Density-matrix bounds for HPO as the orbital space grows

The model geometry is Cs, with these bond lengths in Å: P–O 1.50; P–H 1.48. Angle: H–P–O 105°. H(M) is the Coulomb Hamiltonian of 10 electrons in the 5 highest filled orbitals of restricted Hartree–Fock/def2-TZVP and the first M − 5 of their MP2 natural virtual orbitals, with 7 inner orbitals (6 a′, 1 a″) kept full. This finite model is defined by its integrals in double precision, and its lower bounds say nothing about the continuum.

Orbitals (Cs labels; main atomic weights; outer means beyond the valence shells):
1 (a′): σ(P–O, P–H); P 3s 45%, O 2p 17%, H 1s 17%
2 (a′): σ(P–O, P–H); O 2p 56%, P 3p 24%
3 (a′): mixed; O 2p 68%, P 3p 19%
4 (a″): π(P–O); O 2p 72%, P 3p 26%
5 (a′): in-plane π*(P–O); P 3p 34%, O 2p 29%, H 1s 20%
6 (a″): π*(P–O); P 3p 67%, O 2p 27%
7 (a′), 8 (a′), 9 (a′): partly outer
10 (a″): outer P d
11 (a′): outer

E(M) is its lowest singlet eigenvalue, in millihartree (mEh) from the Hartree–Fock determinant Φ, at −416.1981 hartree. How tight are the lower bounds at M = 6, 7, 8, 9, 10 and 11, and does a bound for one space hold in the next?

Energy bounds are rounded outwards (lower ones down, upper ones up), and the tabulated MP2, CCSD and CCSD(T) energies towards E. The gaps and percentages that follow come from the printed numbers, and are rounded up where marked ≤.

⟨H⟩ is linear in the one- and two-electron density matrices (the moments), so its minimum under conditions that every state obeys is a lower bound, here certified in interval arithmetic. The minimizing moments are called the optimum. With annihilators a, occupations n = a†a and their total N, ⟨B†B⟩ ≥ 0 for any linear combination B of monomials aa (D), a†a† (Q) or a†a (G). For aaa (T1) or a†aa (T2), the three-electron terms cancel in ⟨B†B + BB†⟩ ≥ 0. The moments are spin-invariant, and obey the sum rules ⟨X(N − 10)⟩ = ⟨XS_z⟩ = 0 for X = 1 or a†a.

The MP2 occupations of orbitals 6 to 11 are 0.062, 0.033, 0.030, 0.014, 0.011, 0.0082. Full CI gives the trial states Ψ, which are numerically exact.
M | determinants | totally symmetric singlet functions | distinct moments | E ≤
6 | C(6,5)² = 36 | 13 | 204 | −31.8470
7 | C(7,5)² = 441 | 106 | 365 | −61.6672
8 | C(8,5)² = 3,136 | 616 | 616 | −103.077
9 | C(9,5)² = 15,876 | 2,744 | 990 | −120.856
10 | C(10,5)² = 63,504 | 9,800 | 1,391 | −139.29
11 | C(11,5)² = 213,444 | 30,744 | 2,041 | −151.29

Lower bounds, each with its gap over the correlation energy −E(M) and its seconds (– was not run):
M | DQ | DQG | DQG+T1 | DQG+T1+T2
6 | −31.8471 (≤ 0.00032%, 0.02) | −31.8471 (≤ 0.00032%, 0.04) | −31.8471 (≤ 0.00032%, 0.08) | −31.8471 (≤ 0.00032%, 0.4)
7 | −189.1 (207%, 0.05) | −64.39 (4.4%, 0.1) | −63.73 (3.3%, 0.2) | −61.7758 (0.18%, 1.5)
8 | −602 (484%, 0.1) | −111.43 (8.1%, 0.2) | −108.52 (5.3%, 0.6) | −103.448 (0.36%, 4.2)
9 | −897 (642%, 0.4) | −137.54 (14%, 0.6) | −128.67 (6.5%, 1.4) | −121.397 (0.45%, 13)
10 | −1427 (924%, 0.7) | −166.2 (19%, 1.1) | −150.53 (8.1%, 2.8) | –
11 | −1827 (1108%, 2.4) | −183.6 (21%, 3.1) | −165.86 (9.6%, 7.4) | –
At M = 6 there are only two holes, for which Q is exact.

At M = 7 (moments are uncertified), the DQG optimum violates T2, for example on orbitals 4 [π(P–O)], 5 [in-plane π*(P–O)], 6 [π*(P–O)] and 7 [partly outer]. Take B₁ = a†₅↓a₇↑a₆↑, B₂ = a†₇↓a₆↑a₅↑ and B₃ = a†₅↓a₅↑a₄↑ (braces are anticommutators).
rounded mean of | Ψ | DQG
{B₁†, B₁} = (1−n₅↓)n₆↑n₇↑ + n₅↓(1−n₆↑)(1−n₇↑) = n₅↓ − n₅↓n₆↑ − n₅↓n₇↑ + n₆↑n₇↑ | 0.95605 | 0.95603
{B₂†, B₂} = n₅↑n₆↑(1−n₇↓) + (1−n₅↑)(1−n₆↑)n₇↓ | 0.02850 | 0.02939
{B₃†, B₃} = n₄↑n₅↑(1−n₅↓) + (1−n₄↑)(1−n₅↑)n₅↓ | 0.00354 | 0.00285
{B₁†, B₂} = [n₆↑ + (1−n₆↑)]a†₇↑a†₇↓a₅↓a₅↑ = a†₇↑a†₇↓a₅↓a₅↑ | −0.04136 | −0.04869
{B₁†, B₃} = [(1−n₅↓) + n₅↓]a†₆↑a†₇↑a₅↑a₄↑ = a†₆↑a†₇↑a₅↑a₄↑ | −0.03609 | −0.03815
{B₂†, B₃} = −[n₅↑ + (1−n₅↑)]a†₅↓a†₆↑a₇↓a₄↑ = −a†₅↓a†₆↑a₇↓a₄↑ | 0.00779 | 0.00884
For B = B₁ − 6B₂ + 25B₃, the last column gives ⟨B†B + BB†⟩ = 0.95603 + 36×0.02939 + 625×0.00285 + 12×0.04869 − 50×0.03815 − 300×0.00884 = −0.17990, against 0.54937 in Ψ. Alone, this 3×3 block gives E ≥ −64.37, closing 0.7% of the gap.

At M = 8, the DQG optimum violates T1, for example on orbitals 2 [σ(P–O, P–H)], 3 [mixed], 5 [in-plane π*(P–O)] and 7 [partly outer]. Take B₁ = a₇↑a₃↑a₂↑ and B₂ = a₇↑a₅↑a₃↑.
rounded mean of | Ψ | DQG
{B₁†, B₁} = n₂↑n₃↑n₇↑ + (1−n₂↑)(1−n₃↑)(1−n₇↑) = 1 − n₂↑ − n₃↑ − n₇↑ + n₂↑n₃↑ + n₂↑n₇↑ + n₃↑n₇↑ | 0.0056 | 0.0040
{B₂†, B₂} = n₃↑n₅↑n₇↑ + (1−n₃↑)(1−n₅↑)(1−n₇↑) | 0.0046 | 0.0035
{B₁†, B₂} = −[n₃↑n₇↑ − (1−n₃↑)(1−n₇↑)]a†₂↑a₅↑ = (1 − n₃↑ − n₇↑)a†₂↑a₅↑ | 0.0038 | 0.0042
In the last column the cross term's size exceeds the Cauchy–Schwarz limit √(0.0040×0.0035) = 0.0037. For B = B₁ − B₂, ⟨B†B + BB†⟩ = 0.0040 + 0.0035 − 2×0.0042 = −0.0009, against 0.0026 in Ψ. Alone, this 2×2 block gives E ≥ −111.41, closing 0.2% of the gap.

At M = 8, the DQG optimum violates T2, for example on orbitals 2 [σ(P–O, P–H)], 3 [mixed], 5 [in-plane π*(P–O)] and 7, 8 [partly outer]. Take B₁ = a†₇↓a₈↑a₅↑, B₂ = a†₅↓a₅↑a₂↑ and B₃ = a†₅↓a₅↑a₃↑.
rounded mean of | Ψ | DQG
{B₁†, B₁} = n₅↑(1−n₇↓)n₈↑ + (1−n₅↑)n₇↓(1−n₈↑) = n₇↓ − n₅↑n₇↓ + n₅↑n₈↑ − n₇↓n₈↑ | 0.01180 | 0.01316
{B₂†, B₂} = n₂↑n₅↑(1−n₅↓) + (1−n₂↑)(1−n₅↑)n₅↓ | 0.00453 | 0.00451
{B₃†, B₃} = n₃↑n₅↑(1−n₅↓) + (1−n₃↑)(1−n₅↑)n₅↓ | 0.00432 | 0.00338
{B₁†, B₂} = −[n₅↑ + (1−n₅↑)]a†₅↓a†₈↑a₇↓a₂↑ = −a†₅↓a†₈↑a₇↓a₂↑ | −0.00324 | −0.00401
{B₁†, B₃} = −[n₅↑ + (1−n₅↑)]a†₅↓a†₈↑a₇↓a₃↑ = −a†₅↓a†₈↑a₇↓a₃↑ | −0.00492 | −0.00547
{B₂†, B₃} = [n₅↑(1−n₅↓) − (1−n₅↑)n₅↓]a†₂↑a₃↑ = (n₅↑ − n₅↓)a†₂↑a₃↑ | −0.00001 | −0.00092
For B = B₁ + B₂ + 2B₃, the last column gives ⟨B†B + BB†⟩ = 0.01316 + 0.00451 + 4×0.00338 − 2×0.00401 − 4×0.00547 − 4×0.00092 = −0.00239, against 0.00741 in Ψ. Alone, this 3×3 block gains next to nothing.

At M = 9, the DQG optimum violates T1, for example on orbitals 2 [σ(P–O, P–H)], 3 [mixed], 5 [in-plane π*(P–O)] and 7, 9 [partly outer]. Take B₁ = a₇↑a₅↑a₃↑, B₂ = a₇↑a₅↑a₂↑ and B₃ = a₉↑a₅↑a₃↑.
rounded mean of | Ψ | DQG
{B₁†, B₁} = n₃↑n₅↑n₇↑ + (1−n₃↑)(1−n₅↑)(1−n₇↑) = 1 − n₃↑ − n₅↑ − n₇↑ + n₃↑n₅↑ + n₃↑n₇↑ + n₅↑n₇↑ | 0.0059 | 0.0035
{B₂†, B₂} = n₂↑n₅↑n₇↑ + (1−n₂↑)(1−n₅↑)(1−n₇↑) | 0.0032 | 0.0016
{B₃†, B₃} = n₃↑n₅↑n₉↑ + (1−n₃↑)(1−n₅↑)(1−n₉↑) | 0.0036 | 0.0006
{B₁†, B₂} = [n₅↑n₇↑ − (1−n₅↑)(1−n₇↑)]a†₃↑a₂↑ = −(1 − n₅↑ − n₇↑)a†₃↑a₂↑ | 0.0028 | 0.0023
{B₁†, B₃} = [n₃↑n₅↑ − (1−n₃↑)(1−n₅↑)]a†₇↑a₉↑ = −(1 − n₃↑ − n₅↑)a†₇↑a₉↑ | −0.0016 | −0.0009
{B₂†, B₃} = [n₅↑ + (1−n₅↑)]a†₂↑a†₇↑a₉↑a₃↑ = a†₂↑a†₇↑a₉↑a₃↑ | 0.0004 | 0.0013
For B = B₁ − B₂ + B₃, the last column gives ⟨B†B + BB†⟩ = 0.0035 + 0.0016 + 0.0006 − 2×0.0023 − 2×0.0009 − 2×0.0013 = −0.0033, against 0.0031 in Ψ. Alone, this 3×3 block gives E ≥ −137.49, closing 0.3% of the gap.

The best bounds enclose the fall in E at each step. The last two columns name the first trial state that lies below the smaller space's lower bound.
step | at least | at most | undercuts DQG | undercuts DQ
6 → 7 | −31.8471 − (−61.6672) = 29.8201 | −31.8470 − (−61.7758) = 29.9288 | M = 7 | M = 7
7 → 8 | −61.7758 − (−103.077) = 41.3012 | −61.6672 − (−103.448) = 41.7808 | M = 8 | none here
8 → 9 | −103.448 − (−120.856) = 17.408 | −103.077 − (−121.397) = 18.32 | M = 9 | none here
9 → 10 | −121.397 − (−139.29) = 17.893 | −120.856 − (−150.53) = 29.674 | M = 10 | none here
10 → 11 | −150.53 − (−151.29) = 0.76 | −139.29 − (−165.86) = 26.57 | none here | none here
So a bound does not carry over: the best one for M = 6, 7, 8, 9 or 10 is provably false in the next space.

Floating-point approximations, and the side of E(M) on which the bounds put them:
M | MP2 | CCSD | CCSD(T)
6 | −19.6 above | −31.8470 undecided | −31.8470 undecided
7 | −51.3 above | −60.49 above | −61.40 above
8 | −102.13 above | −100.6 above | −102.51 above
9 | −115.6 above | −118.3 above | −120.11 above
10 | −127.7 above | −136.3 above | −138.34 above
11 | −139.0 above | −147.8 above | −150.20 above
With all 62 virtual orbitals, MP2 gives −296.5.